Seven impenetrable particles of unequal masses

Point particles of masses 3, 3, 6, 3, 4, 4 and 6 keep that order in a hard box of length 1. H = −Σ(1/mᵢ)∂ᵢ², and ψ vanishes at every contact, so this is a billiard in a 7-simplex. Bound its ground energy E, in units of π².

Bounds are rounded outwards (lower ones down, upper ones up). Percentages come from the printed bounds.

Equal masses m are free fermions with E = 140/m, and adding mass lowers E, so 70/3 ≤ E ≤ 140/3.

Let s₀, …, s₇ be the gaps. Their product φ is positive, and its local energy Hφ/φ, whose minimum is a lower bound (Barta), is 2/(3s₀s₁) + 2/(3s₁s₂) + 1/(3s₂s₃) + 2/(3s₃s₄) + 1/(2s₄s₅) + 1/(2s₅s₆) + 1/(3s₆s₇). Apply AM–GM with the weights (8, 6, 4, 7, 5, 5, 6)/41. The resulting monomial is least at s = (8, 14, 10, 11, 12, 10, 11, 6)/82, so π²E ≥ 8×41³/(6⁶·8⁸·10²⁰·11²²·12¹²·14¹⁴·18⁶·20¹⁰·21⁷·24¹²·36⁶)^(1/41), or E ≥ 22.11.

Dropping the kinetic energy of every (k + 1)-th particle turns it into a wall that may stand anywhere. A block between walls costs e/length², and by Hölder the blocks together cost at least (Σ∛e)³. Unequal blocks are triangles and tetrahedra, certified by finite elements. Their e and all cube roots are rounded down.

k | frozen particles | blocks' masses and e | cost
1 | 1, 3, 5, 7 | (3) 1/3; (3) 1/3; (4) 1/4 | (0.693 + 0.693 + 0.629)³ ≥ 8.181
1 | 2, 4, 6 | (3) 1/3; (6) 1/6; (4) 1/4; (6) 1/6 | (0.693 + 0.550 + 0.629 + 0.550)³ ≥ 14.20
2 | 1, 4, 7 | (3, 6) 1.214; (4, 4) 5/4 | (1.066 + 1.077)³ ≥ 9.841
2 | 2, 5 | (3) 1/3; (6, 3) 1.214; (4, 6) 1.031 | (0.693 + 1.066 + 1.010)³ ≥ 21.23
2 | 3, 6 | (3, 3) 5/3; (3, 4) 1.450; (6) 1/6 | (1.185 + 1.131 + 0.550)³ ≥ 23.54
3 | 1, 5 | (3, 6, 3) 3.907; (4, 6) 1.031 | (1.575 + 1.010)³ ≥ 17.27
3 | 2, 6 | (3) 1/3; (6, 3, 4) 3.381; (6) 1/6 | (0.693 + 1.500 + 0.550)³ ≥ 20.63
3 | 3, 7 | (3, 3) 5/3; (3, 4, 4) 3.888 | (1.185 + 1.572)³ ≥ 20.95
3 | 4 | (3, 3, 6) 3.752; (4, 4, 6) 3.062 | (1.553 + 1.452)³ ≥ 27.13

Each particle moves in k of its k + 1 rows, so E ≥ 8.181 + 14.20 ≥ 22.38, E ≥ (9.841 + 21.23 + 23.54)/2 ≥ 27.30 and E ≥ (17.27 + 20.63 + 20.95 + 27.13)/3 ≥ 28.66. From above, try Πsᵃ, with a power a for each gap.

gap | adjacent Σ1/m | a | Σ(1/m)/(2a − 1) | mean s
s₀ | 1/3 | 5/4 | 2/9 | 3.5/30 = 0.117
s₁ | 1/3 + 1/3 = 2/3 | 3/2 | 1/3 | 4/30 = 0.133
s₂ | 1/3 + 1/6 = 1/2 | 3/2 | 1/4 | 4/30 = 0.133
s₃ | 1/6 + 1/3 = 1/2 | 3/2 | 1/4 | 4/30 = 0.133
s₄ | 1/3 + 1/4 = 7/12 | 3/2 | 7/24 | 4/30 = 0.133
s₅ | 1/4 + 1/4 = 1/2 | 3/2 | 1/4 | 4/30 = 0.133
s₆ | 1/4 + 1/6 = 5/12 | 5/4 | 5/18 | 3.5/30 = 0.117
s₇ | 1/6 | 1 | 1/6 | 3/30 = 0.100

With Σ(2a + 1) = 30 and the fourth column's sum, Dirichlet's integral gives π²E ≤ 29×28×(49/24)/4. A polynomial factor improves on it:

degree | terms | E ≤ | excess over 28.66 | time
0 | 1 | 42.00 | 47% | 6 ms
1 | 8 | 41.74 | 46% | 6 ms
2 | 36 | 38.47 | 34% | 8 ms
3 | 120 | 37.82 | 32% | 30 ms

So 28.66 ≤ E ≤ 37.82, where the lower bound is that of k = 3. The last trial state has the mean gaps (0.113, 0.142, 0.131, 0.132, 0.138, 0.131, 0.122, 0.091).